Eight impenetrable particles of unequal masses

Point particles of masses 4, 3, 4, 6, 2, 3, 1 and 6 keep that order in a hard box of length 1. H = −Σ(1/mᵢ)∂ᵢ², and ψ vanishes at every contact, so this is a billiard in an 8-simplex. Bound its ground energy E, in units of π².

Bounds are rounded outwards (lower ones down, upper ones up). Percentages come from the printed bounds.

Equal masses m are free fermions with E = 204/m, and adding mass lowers E, so 34 ≤ E ≤ 204.

Let s₀, …, s₈ be the gaps. Their product φ is positive, and its local energy Hφ/φ, whose minimum is a lower bound (Barta), is 1/(2s₀s₁) + 2/(3s₁s₂) + 1/(2s₂s₃) + 1/(3s₃s₄) + 1/(s₄s₅) + 2/(3s₅s₆) + 2/(s₆s₇) + 1/(3s₇s₈). Apply AM–GM with the weights (5, 4, 4, 3, 6, 3, 8, 4)/37. The resulting monomial is least at s = (5, 9, 8, 7, 9, 9, 11, 12, 4)/74, so π²E ≥ 8×37³/(4⁴·5⁵·7⁷·8¹⁶·9³⁰·11¹¹·12²²·16⁴·18³·20⁵·24⁴)^(1/37), or E ≥ 41.82.

Dropping the kinetic energy of every (k + 1)-th particle turns it into a wall that may stand anywhere. A block between walls costs e/length², and by Hölder the blocks together cost at least (Σ∛e)³. Unequal blocks are triangles and tetrahedra, certified by finite elements. Their e and all cube roots are rounded down.

k | frozen particles | blocks' masses and e | cost
1 | 1, 3, 5, 7 | (3) 1/3; (6) 1/6; (3) 1/3; (6) 1/6 | (0.693 + 0.550 + 0.693 + 0.550)³ ≥ 15.36
1 | 2, 4, 6, 8 | (4) 1/4; (4) 1/4; (2) 1/2; (1) 1 | (0.629 + 0.629 + 0.793 + 1)³ ≥ 28.40
2 | 1, 4, 7 | (3, 4) 1.450; (2, 3) 2.062; (6) 1/6 | (1.131 + 1.272 + 0.550)³ ≥ 25.75
2 | 2, 5, 8 | (4) 1/4; (4, 6) 1.031; (3, 1) 3.111 | (0.629 + 1.010 + 1.459)³ ≥ 29.73
2 | 3, 6 | (4, 3) 1.450; (6, 2) 1.555; (1, 6) 2.475 | (1.131 + 1.158 + 1.352)³ ≥ 48.26
3 | 1, 5 | (3, 4, 6) 3.419; (3, 1, 6) 5.925 | (1.506 + 1.809)³ ≥ 36.42
3 | 2, 6 | (4) 1/4; (4, 6, 2) 4.173; (1, 6) 2.475 | (0.629 + 1.609 + 1.352)³ ≥ 46.26
3 | 3, 7 | (4, 3) 1.450; (6, 2, 3) 4.358; (6) 1/6 | (1.131 + 1.633 + 0.550)³ ≥ 36.39
3 | 4, 8 | (4, 3, 4) 3.835; (2, 3, 1) 8.346 | (1.565 + 2.028)³ ≥ 46.38

Each particle moves in k of its k + 1 rows, so E ≥ 15.36 + 28.40 ≥ 43.76, E ≥ (25.75 + 29.73 + 48.26)/2 ≥ 51.87 and E ≥ (36.42 + 46.26 + 36.39 + 46.38)/3 ≥ 55.15. From above, try Πsᵃ, with a power a for each gap.

gap | adjacent Σ1/m | a | Σ(1/m)/(2a − 1) | mean s
s₀ | 1/4 | 1 | 1/4 | 3/34.5 = 0.087
s₁ | 1/4 + 1/3 = 7/12 | 3/2 | 7/24 | 4/34.5 = 0.116
s₂ | 1/3 + 1/4 = 7/12 | 3/2 | 7/24 | 4/34.5 = 0.116
s₃ | 1/4 + 1/6 = 5/12 | 5/4 | 5/18 | 3.5/34.5 = 0.101
s₄ | 1/6 + 1/2 = 2/3 | 3/2 | 1/3 | 4/34.5 = 0.116
s₅ | 1/2 + 1/3 = 5/6 | 3/2 | 5/12 | 4/34.5 = 0.116
s₆ | 1/3 + 1 = 4/3 | 7/4 | 8/15 | 4.5/34.5 = 0.130
s₇ | 1 + 1/6 = 7/6 | 7/4 | 7/15 | 4.5/34.5 = 0.130
s₈ | 1/6 | 1 | 1/6 | 3/34.5 = 0.087

With Σ(2a + 1) = 34.5 and the fourth column's sum, Dirichlet's integral gives π²E ≤ 33.5×32.5×(109/36)/4. A polynomial factor improves on it:

degree | terms | E ≤ | excess over 55.15 | time
0 | 1 | 83.51 | 51% | 4 ms
1 | 9 | 81.63 | 48% | 4 ms
2 | 45 | 75.68 | 37% | 7 ms
3 | 165 | 73.69 | 34% | 30 ms

So 55.15 ≤ E ≤ 73.69, where the lower bound is that of k = 3. The last trial state has the mean gaps (0.083, 0.109, 0.110, 0.098, 0.116, 0.125, 0.144, 0.139, 0.076).